Enclosing the natural occupation numbers of phenanthridine

Phenanthridine, C₁₃H₉N, has the SMILES c1ccc2c(c1)cnc1ccccc12, whose order numbers its heavy atoms. It is held planar, with these (y, z) in Å: C1 (0.08, −3.51), C2 (1.34, −2.86), C3 (1.43, −1.48), C4 (0.26, −0.68), C5 (−1.00, −1.34), C6 (−1.07, −2.75), C7 (−2.19, −0.53), N8 (−2.21, 0.77), C9 (−1.00, 1.44), C10 (−1.04, 2.85), C11 (0.12, 3.59), C12 (1.37, 2.94), C13 (1.43, 1.56), C14 (0.26, 0.77). Hydrogens lie on the outer bisectors, with C–H = 1.09 Å. Ĥ is the Coulomb Hamiltonian of 8 of its 14 valence π electrons (86 electrons in all are frozen) in 8 orbitals: π₄² π₅² π₆² π₇² of Hartree–Fock (RHF) in 6-31G, and the lowest 4 of the 7 virtual π combinations closest to the STO-3G space. Its rounded integrals define a finite-basis problem, not the continuum one. Energies are in mEh, with totals counted from E(RHF) = −551.795 Eh. The Fock levels are π₄ −390, π₅ −362, π₆ −305, π₇ −300, π₈ 144 (20% on C7), π₉ 166, π₁₀ 235 and π₁₁ 276 (17% on C14). Percentages are uncertified weights of orbitals on atoms and, below, of vectors in excitations i → a of the RHF determinant (only the largest are listed).

ψ is the lowest of 1764 ¹A′ states (in Cs), and n₁ ≥ … ≥ n₈ are the eigenvalues of its spin-summed one-electron density matrix. Given sharp floors L under its energy and β under the next level, bound them from the energies E and occupations of trial states φ: Ritz vectors in the Hartree–Fock determinant's Krylov spaces. Bounds are rounded outwards. Widths are taken from the printed bounds; other table entries, intermediate steps and diagnostics use unrounded values.

As an exception, sums of occupations come from their rounded bounds. The margin (±) from Weyl's inequality is rounded up.

The second ¹A′ level (29% π₆ → π₈), rounded down, is β = 210. A verified Cholesky factorization of Ĥ − β plus a rank-one term proves that only ψ lies below it (this step needs the whole matrix, and is not timed below). A converged Temple bound gives L ≈ −58.6151. By Eckart, the angle between φ and ψ has sin²θ ≤ (E − L)/(β − L). Half of any orbital's occupation is a probability, sin²α, and no measurement separates two states by more than their angle, so α moves by at most θ. By min–max this holds for each n_k.

Krylov 4 lies 0.28256 above L, so θ ≤ arcsin √(0.28256/268.615) ≈ 0.03244. Its n₅ = 0.0527 has α = 0.1631, so ψ's lies between 2 sin²(0.1631 − θ) and 2 sin²(0.1631 + θ), in [0.033, 0.076]. Its n₄ = 1.9489 has α = 1.4102, so ψ's lies between 2 sin²(1.4102 − θ) and 2 sin²(1.4102 + θ), in [1.926, 1.968]. Weyl's inequality with the trace distance gives only n₅ = 0.0527 ± 0.0649, which does not even prove it positive. The last column divides by the uncertified true n₅ = 0.0541.
φ | dimension | ms to find φ | E − L | θ ≤ | true θ (uncertified) | n₄ of φ | of ψ | n₅ of φ | of ψ | width/n₅
RHF | 1 | <0.1 | 58.6 | 0.487 | 0.29 | 2 | [1.563, 2] | 0 | [0, 0.437] | 8.1
Krylov 2 | 2 | 4 | 6.39 | 0.155 | 0.096 | 1.9655 | [1.840, 2] | 0.0358 | [0, 0.163] | 3.0
Krylov 4 | 4 | 8 | 0.283 | 0.0325 | 0.021 | 1.9489 | [1.926, 1.968] | 0.0527 | [0.033, 0.076] | 0.79
Krylov 6 | 6 | 10 | 0.0189 | 0.00839 | 0.0059 | 1.9475 | [1.942, 1.953] | 0.0540 | [0.048, 0.060] | 0.22
Krylov 8 | 8 | 13 | 0.00161 | 0.00246 | 0.0019 | 1.9474 | [1.9458, 1.9490] | 0.0541 | [0.0525, 0.0557] | 0.059

With Krylov 8's θ ≤ 0.00246:
occupation | φ's natural orbital | in φ | α | in ψ
n₁ | 92% π₄ | 1.9671 | 1.4421 | [1.9657, 1.9683]
n₂ | 94% π₅ | 1.9655 | 1.4391 | [1.9642, 1.9668]
n₃ | 54% π₇ | 1.9510 | 1.4137 | [1.9495, 1.9526]
n₄ | 60% π₆ | 1.9474 | 1.4079 | [1.9458, 1.9490]
n₅ | 93% π₉ | 0.0541 | 0.1652 | [0.0525, 0.0557]
n₆ | 84% π₈ | 0.0485 | 0.1563 | [0.0469, 0.0501]
n₇ | 95% π₁₀ | 0.0348 | 0.1324 | [0.0335, 0.0362]
n₈ | 85% π₁₁ | 0.0316 | 0.1259 | [0.0303, 0.0328]

The weak occupations, from n₅ on, add up to [0.163, 0.175], while 8 less the others gives [0.163, 0.175]. Between 0.02 and 1.98, a common rule for choosing active orbitals, lie n₁ to n₈, and provably no others. Lowering L by 0.1 would widen n₅ to [0.042, 0.068], by 1 to [0.021, 0.101] and by 10 to [0, 0.243].